# A lower bound from local energies: 6 electrons in 7 orbitals of acetylene beside the methyl cation, 3.40 Å apart

Acetylene beside the methyl cation, stacked in parallel 3.40 Å apart (atoms 1 to 4 are the first one's). Its heavy atoms lie in the yz plane. Bond lengths in Å: C1–C2 1.19; C2–H4 1.05. We keep 6 electrons in 7 atom-centred combinations of RHF/cc-pVDZ orbitals, and freeze the other 16. They are 1 = sp(C2→H4), 2 = s(H4), 3 = p(C1), 4 = p(C2), 5 = p′(C1), 6 = p′(C2), 7 = pz(C5). Only the Coulomb integrals (pp|qq) and the larger exchange integrals (pq|pq) are kept, and the mean field of the others is included in h. Off-diagonal elements of h that are smaller than 20 millihartree are dropped.

H = Σ h_pq E_pq + ½ Σ (pq|rs) (E_pq E_rs − δ_qr E_ps), where E_pq = a†_p↑ a_q↑ + a†_p↓ a_q↓. It is defined by these rounded integrals, in units of 10 millihartree, with h_pq = h_qp and (pq|rs) = (qp|rs) = (rs|pq). Any others are zero.
h11 = −306, h22 = −221, h33 = −230, h44 = −277, h55 = −231, h66 = −278, h77 = −118, h12 = −44, h34 = −18, h37 = 2, h47 = 2, h56 = −18
(11|11) = 85, (11|22) = 53, (11|33) = 32, (11|44) = 63, (11|55) = 32, (11|66) = 63, (11|77) = 16, (22|22) = 83, (22|33) = 21, (22|44) = 39, (22|55) = 22, (22|66) = 39, (22|77) = 14, (33|33) = 62, (33|44) = 36, (33|55) = 56, (33|66) = 35, (33|77) = 16, (44|44) = 62, (44|55) = 35, (44|66) = 56, (44|77) = 16, (55|55) = 63, (55|66) = 36, (55|77) = 16, (66|66) = 63, (66|77) = 16, (77|77) = 61
(14|14) = 8, (16|16) = 8, (35|35) = 3, (46|46) = 3

Proved bounds are rounded outwards, and the gaps between them come from the printed numbers. Means, estimates and other approximate numbers below are rounded one at a time, so a list of them can miss its exact total in the last digit, and one that shows as zero may just be small. The bounds and gains that are used to compare choices come from unrounded coefficients, so a proof with rounded ones can differ from them. Choices that are combined are tuned again together, so their gains do not simply add.

The aim is to bound the lowest energy E with three up and three down electrons from below, using only a guess at the sizes of the ground state's amplitudes.

## A trial state

For an upper bound use a Gutzwiller state ψ. Start from the determinant with these molecular orbitals, given as unnormalized combinations of orbitals 1 to 7:
two electrons in each of (5, 4, 0, 0, 0, 0, 0), (0, 0, 5, 5, 0, 0, −1) and (0, 0, 0, 0, 1, 1, 0)
Expand it in occupations of the original orbitals, and multiply each term by g_p for every doubly occupied p, with g = (0.85, 0.85, 0.7, 0.7, 0.7, 0.7, 0.5).
Let z1 be the number of electrons in orbital 1 minus one, m1 its up electrons minus its down electrons, and so on. Summing exactly over the determinants of ψ gives, after rounding,
⟨z⟩ ≈ (0.19, −0.19, −0.03, −0.03, 0.00, 0.00, −0.95)
⟨z²⟩ ≈ (0.44, 0.44, 0.34, 0.34, 0.33, 0.33, 0.95)
The off-diagonal elements of h contribute −153.988 to its energy and the rest of H −909.019, both rounded up, so E ≤ −1063.00.

## One square for each pair of determinants

Choose any positive number u_I for each determinant I. If H connects I and J by the element t, take the vector v = u_J |I⟩ ± u_I |J⟩, with the sign of t. The nonnegative operator |t| v v†/(u_I u_J) has that same element, and has |t| u_J/u_I and |t| u_I/u_J on its diagonal. Subtracting one of these for every such pair leaves a diagonal operator, with the values
e_I = H_II − Σ_J |H_IJ| u_J/u_I, summed over J ≠ I.
So E is at least the lowest of these local energies, which is Barta's inequality. The off-diagonal elements of H are the h_pq, for an electron that moves between p and q, and the exchange integrals (pq|pq), for two opposite spins that change places or a pair that moves. Measure the local energies from −947, the lowest H_II, and write a determinant by what each orbital holds.

Taking every u = 1 gives Gershgorin's bound.

The lowest local energies are those of these determinants, and of any with the same sum:
|↑↓↓↑↓↑0⟩: 0 − 2·44 − 4·18 − 2·2 = −164
|↑↓↑↓↓↑0⟩: 14 − 2·44 − 4·18 − 8 − 2·3 − 2·2 = −164
|↑↓↑↓↑↓0⟩: 16 − 2·44 − 4·18 − 2·8 − 2·2 = −164
So E ≥ −947 − 164 = −1111. The mean local energy, weighted by u², is about −33.22.
That mean is the energy of u itself when the signs are ignored, so no choice of u can give a bound above it.

## Improving the guess

Raising u for a determinant raises its own local energy and lowers its neighbours'. So u should grow where the local energy is lowest. Take u to be a product of factors g^f, like a Jastrow factor, where each f is a simple function of the occupations. These are the families to try:
- each orbital's charge: z1, z2, z3, z4, z5, z6, z7
- Gutzwiller factors: z1², z2², z3², z4², z5², z6², z7²
- spins across the strong hops: m1 m2, m3 m4, m5 m6
- charges across the strong hops: z1 z2, z3 z4, z5 z6
- both ends of a strong hop charged: z1² z2², z3² z4², z5² z6²
- other pairs of charges: z1 z4, z1 z6, z2 z4, z2 z6, z3 z5, z3 z6, z4 z6
- other coupled spins: m1 m4, m1 m6, m3 m5, m3 m7, m4 m6, m4 m7
A family is promising if it accounts for much of the variation in the local energy. So each round shows the share of its variance, weighted by u², that a least-squares fit gains from the family. But the bound depends only on the lowest local energies, so a family helps only if it tells those determinants from their neighbours. The last column is the lowest local energy with that family added, when all the g are tuned to make it highest (computed, not proved). We take the best by that column, for up to four rounds. After each choice we tune the g with a preference for values near 1, round them, and then adjust them in steps of 0.01 to raise the bound. That preference, as well as the rounding, can leave the bound below the value in the table.

## Round 1

| family | share of the variance | lowest local energy |
| --- | --- | --- |
| each orbital's charge | 28% | −160.5 |
| Gutzwiller factors | 16% | −152.4 |
| spins across the strong hops | 21% | −154.6 |
| charges across the strong hops | 25% | −155.8 |
| both ends of a strong hop charged | 5% | −154.9 |
| other pairs of charges | 11% | −164.0 |
| other coupled spins | 2% | −162.1 |

Take Gutzwiller factors. Tuning, rounding and adjusting the g gives
u = 0.98^(z1²) · 0.99^(z2²) · 0.95^(z3²) · 0.95^(z4²) · 0.96^(z5²) · 0.96^(z6²) · 2.64^(z7²)

The lowest local energies are those of these determinants, and of any with the same sum, where the ratios are shown rounded:
|↑↓↓↑↓↑0⟩: 0 − 88·0.9702 − 36·0.9216 − 36·0.9025 − 4·0.3598 ≈ −152.48
|↑↓↑↓↓↑0⟩: 14 − 88·0.9702 − 36·0.9216 − 36·0.9025 − 14·1.0000 − 4·0.3598 ≈ −152.48
|↑↓↑↓↑↓0⟩: 16 − 88·0.9702 − 36·0.9216 − 36·0.9025 − 16·1.0000 − 4·0.3598 ≈ −152.48
So E ≥ −947 − 152.49 = −1099.49. The mean local energy, weighted by u², is about −24.04.

## Round 2

| family | share of the variance | lowest local energy |
| --- | --- | --- |
| each orbital's charge | 39% | −143.5 |
| spins across the strong hops | 15% | −152.4 |
| charges across the strong hops | 31% | −146.2 |
| both ends of a strong hop charged | 2% | −152.4 |
| other pairs of charges | 14% | −137.9 |
| other coupled spins | 2% | −152.3 |

Take other pairs of charges. Tuning, rounding and adjusting the g gives
u = 0.94^(z1²) · 0.98^(z2²) · 0.85^(z3²) · 0.92^(z4²) · 0.82^(z5²) · 0.93^(z6²) · 2.12^(z7²) · 0.99^(z1 z4) · 1.02^(z1 z6) · 1.07^(z2 z4) · 1.1^(z2 z6) · 0.89^(z3 z5) · 1.09^(z3 z6) · 0.84^(z4 z6)

The lowest local energies are those of these determinants, and of any with the same sum, where the ratios are shown rounded:
|↑↓↓↑↓↑0⟩: 0 − 88·0.9212 − 36·0.7820 − 36·0.7626 − 2·0.4340 − 2·0.4009 ≈ −138.34
|↑↓↑↓↓↑0⟩: 14 − 88·0.9212 − 36·0.7820 − 36·0.7626 − 14·1.0000 − 2·0.4340 − 2·0.4009 ≈ −138.34
|↑↓↑↓↑↓0⟩: 16 − 88·0.9212 − 36·0.7820 − 36·0.7626 − 16·1.0000 − 2·0.4340 − 2·0.4009 ≈ −138.34
So E ≥ −947 − 138.35 = −1085.35. The mean local energy, weighted by u², is about −30.66.

## Round 3

| family | share of the variance | lowest local energy |
| --- | --- | --- |
| each orbital's charge | 35% | −129.6 |
| spins across the strong hops | 16% | −137.6 |
| charges across the strong hops | 52% | −134.0 |
| both ends of a strong hop charged | 3% | −137.4 |
| other coupled spins | 3% | −137.8 |

Take each orbital's charge. Tuning, rounding and adjusting the g gives
u = 0.82^(z2²) · 0.84^(z3²) · 0.92^(z4²) · 0.83^(z5²) · 0.92^(z6²) · 1.15^(z7²) · 0.97^(z1 z4) · 0.99^(z1 z6) · 1.05^(z2 z4) · 1.08^(z2 z6) · 0.92^(z3 z5) · 1.12^(z3 z6) · 0.84^(z4 z6) · 1.22^(z1) · 0.99^(z2) · 1.12^(z3) · 1.14^(z4) · 1.14^(z5) · 1.18^(z6) · 0.44^(z7)

The lowest local energies are those of these determinants, and of any with the same sum, where the ratios are shown rounded:
|↑↓↓↑↓↑0⟩: 0 − 44·1.0105 − 44·0.6654 − 18·0.7904 − 18·0.7866 − 18·0.7592 − 18·0.7377 − 2·0.3088 − 2·0.2870 ≈ −130.26
|↑↓↑↓↓↑0⟩: 14 − 44·1.0105 − 44·0.6654 − 18·0.7904 − 18·0.7866 − 14·1.0000 − 18·0.7592 − 18·0.7377 − 2·0.3088 − 2·0.2870 ≈ −130.26
|↑↓↑↓↑↓0⟩: 16 − 44·1.0105 − 44·0.6654 − 16·1.0000 − 18·0.7904 − 18·0.7866 − 18·0.7592 − 18·0.7377 − 2·0.3088 − 2·0.2870 ≈ −130.26
So E ≥ −947 − 130.27 = −1077.27. The mean local energy, weighted by u², is about −57.21.

## Round 4

| family | share of the variance | lowest local energy |
| --- | --- | --- |
| spins across the strong hops | 29% | −129.4 |
| charges across the strong hops | 29% | −126.1 |
| both ends of a strong hop charged | 3% | −129.3 |
| other coupled spins | 5% | −129.5 |

Take charges across the strong hops. Tuning, rounding and adjusting the g gives
u = 0.69^(z1²) · 0.65^(z2²) · 0.63^(z3²) · 0.66^(z4²) · 0.66^(z5²) · 0.66^(z6²) · 1.18^(z7²) · 0.99^(z1 z4) · 0.98^(z1 z6) · 1.04^(z2 z4) · 1.04^(z2 z6) · 0.87^(z3 z5) · 1.06^(z3 z6) · 0.84^(z4 z6) · 1.1^(z1) · 0.89^(z2) · 1.1^(z3) · 1.1^(z4) · 1.12^(z5) · 1.15^(z6) · 0.65^(z7) · 0.55^(z1 z2) · 0.58^(z3 z4) · 0.6^(z5 z6)

The lowest local energies are those of these determinants, and of any with the same sum, where the ratios are shown rounded:
|↑↓↑↓↑↓0⟩: 16 − 44·1.0079 − 44·0.6598 − 36·0.7169 − 16·1.0000 − 18·0.7454 − 18·0.7071 − 2·0.3305 − 2·0.3155 ≈ −126.62
|20↑002↓⟩: 29 − 88·1.00232 − 36·1.19583 − 18·0.62646 − 2·2.64278 − 2·2.41935 − 8·0.20548 − 3·0.33613 − 2·0.20911 ≈ −126.73
|0222000⟩: 82 − 88·1.53113 − 3·10.34860 − 3·9.61842 − 4·1.26385 − 8·0.61081 − 4·1.04604 ≈ −126.77
So E ≥ −947 − 126.77 = −1073.77. The mean local energy, weighted by u², is about −72.93.

## Where the slack is

The bound is about 10.77 below the upper bound. In ψ the squares account for 6.48 of that, and local energies above the lowest for 4.28. Rounding accounts for the remaining 0.01. A perfect u would give about −1065.57 (computed, not proved), which is the lowest energy if every off-diagonal element of H is made negative. The rest of the way to E is the price of ignoring the signs, which can't all be favourable around every loop of moves.

## Result

So −1073.77 ≤ E ≤ −1063.00 is proved for this Hamiltonian. The window is 10.77 wide (about 108 millihartree). Diagonalizing in floating point gives E ≈ −1065.56, which isn't part of the proof.